24 + 2 unequal charges on the sphere S² with the logarithmic repulsion −ln r

26 classical particles lie on the unit sphere in ℝ³: 24 of kind A with charge q = 1 and 2 of kind B with charge q = 10. A pair at chord distance r has the energy qq′ times −ln r. Enclose the lowest total energy E₀.

Bounds are rounded outwards (lower ones down, upper ones up). Unless stated otherwise, gaps come from the printed bounds.

With t = x·y = 1 − r²/2, two unit charges have f(t) = −½ ln(2 − 2t). The zonal polynomials of S² are P₁ = t, P₂ = (3t² − 1)/2, P₃ = (5t³ − 3t)/2, P₄ = (35t⁴ − 30t² + 3)/8, … By the addition theorem, Σ_ij z_i z_j P_k(t_ij) ≥ 0 for any weights z.

First take z = q. Then any h = Σ c_k P_k ≤ f with c₁, c₂, … ≥ 0 gives E₀ ≥ [1936c₀ − 224h(1)]/2, as Σq = 44 and Σq² = 224. That is the Delsarte–Yudin problem for M = 121/14 ≈ 8.643 equal particles. If their low multipoles vanished, a particle's partners would have Σ t^j = M⟨t^j⟩ − 1, with the uniform average ⟨t^j⟩, that is −1, 1.881, −1, 0.7286, … The best h of degree m touches f at the nodes t of their Gauss or Radau rule, with weights w, and proves 112 Σ w f. The table uses the unrounded t and w.
m | t (w) | f(t) | lower bound
1 | −0.131 (7.64) | −0.4081 | −349.3
2 | −1 (1.78), 0.133 (5.87) | −0.6931, −0.2754 | −319.0
3 | −0.701 (3.16), 0.271 (4.49) | −0.6123, −0.1888 | −311.4

A single h touches f at the same t for all pairs, whatever their charges. Instead give pairs of the kinds a and b their own h_ab = c_ab + Σ G_k[a, b] P_k ≤ f. If the matrices G_k are positive semidefinite, each multipole term T_k = ½ Σ_ij q_i q_j G_k[a_i, a_j] P_k(t_ij) is nonnegative, and E is a constant plus Σ_pairs qq′(f − h_ab) + Σ T_k. A certificate of degree 4, checked in interval arithmetic, is
h_AA = −0.23005 + 0.6702 P₁ + 0.295 P₂ + 0.1477 P₃ + 0.0597 P₄
h_AB = −0.27155 + 0.5459 P₁ + 0.1476 P₂ + 0.0232 P₃ − 0.0062 P₄
h_BB = −0.31935 + 0.4447 P₁ + 0.0739 P₂ + 0.0037 P₃ + 0.0007 P₄
The G_k pass an exact positivity test, with determinants 3.1×10⁻⁵, 1.5×10⁻⁵, 8.3×10⁻⁶, 3.4×10⁻⁶. The constant is qq′c_ab for each pair, less ½q² Σ_k G_k[a, a] for each particle:
E₀ ≥ 276 × (−0.23005) + 480 × (−0.27155) + 100 × (−0.31935) − 12 × 1.1726 − 100 × 0.523 = −292.144.

Semidefinite programs give the best certificates. The middle columns are the dual optimum's nearest shell with at least 0.05 partners, as t (partners), and are uncertified.
degree | A around A | A around B | B around B | lower bound | seconds
1 | 0.074 (23) | −0.171 (24) | −0.481 (1) | −343.6 | 0.07
2 | 0.415 (17.73) | 0.03 (18.97) | −0.464 (1) | −309.7 | 0.1
4 | 0.694 (10.4) | 0.148 (14.97) | −0.418 (0.92) | −292.09 | 0.2
6 | 0.796 (6.61) | 0.241 (11.72) | −0.388 (0.77) | −287.35 | 0.3
9 | 0.839 (4.54) | 0.301 (9.7) | −0.371 (0.62) | −286.059 | 0.5
15 | 0.839 (4.4) | 0.314 (9.75) | −0.351 (0.27) | −286.0098 | 0.96
24 | 0.839 (4.42) | 0.315 (9.51) | −0.35 (0.37) | −286.0079 | 1.8

The best of 800 numerical descents (point group C2v) has its nearest pairs in these ranges (up to four in a row).
pairs | t (partners) | energy of all such pairs
A around A | 0.86 to 0.79 (4.58), 0.62 to 0.34 (6.25), 0.25 (0.17), 0.14 to −0.39 (6.42) | −41.15959
A around B | 0.34 to 0.3 (8), −0.11 to −0.16 (5), −0.22 (2), −0.55 (2) | −195.07196
B around B | −0.35 (1) | −49.71609
So −286.0079 ≤ E₀ ≤ −285.9476. Relative to the correlation energy (the 120.6 saved over random positions), the gap is 21% with a single h of degree 3, and with matrices 48% at degree 1, 20% at 2, 5.1% at 4, 1.2% at 6, 0.092% at 9, 0.052% at 15 and 0.050% at 24.

From unrounded values, the last gap comes from f − h on AA pairs (29%), T₁₁ (13%), T₉ (11%), T₁₀ (10%) and other terms, each no larger (37% in all). In the degree-24 certificate, the top eigenvectors of G₁, G₂, …, times the charges, weight a B 7.91, 4.51, 1.08, −1.24, −1.81, −0.86, 0.71, 1.7 times as much as an A, against the charge ratio 10.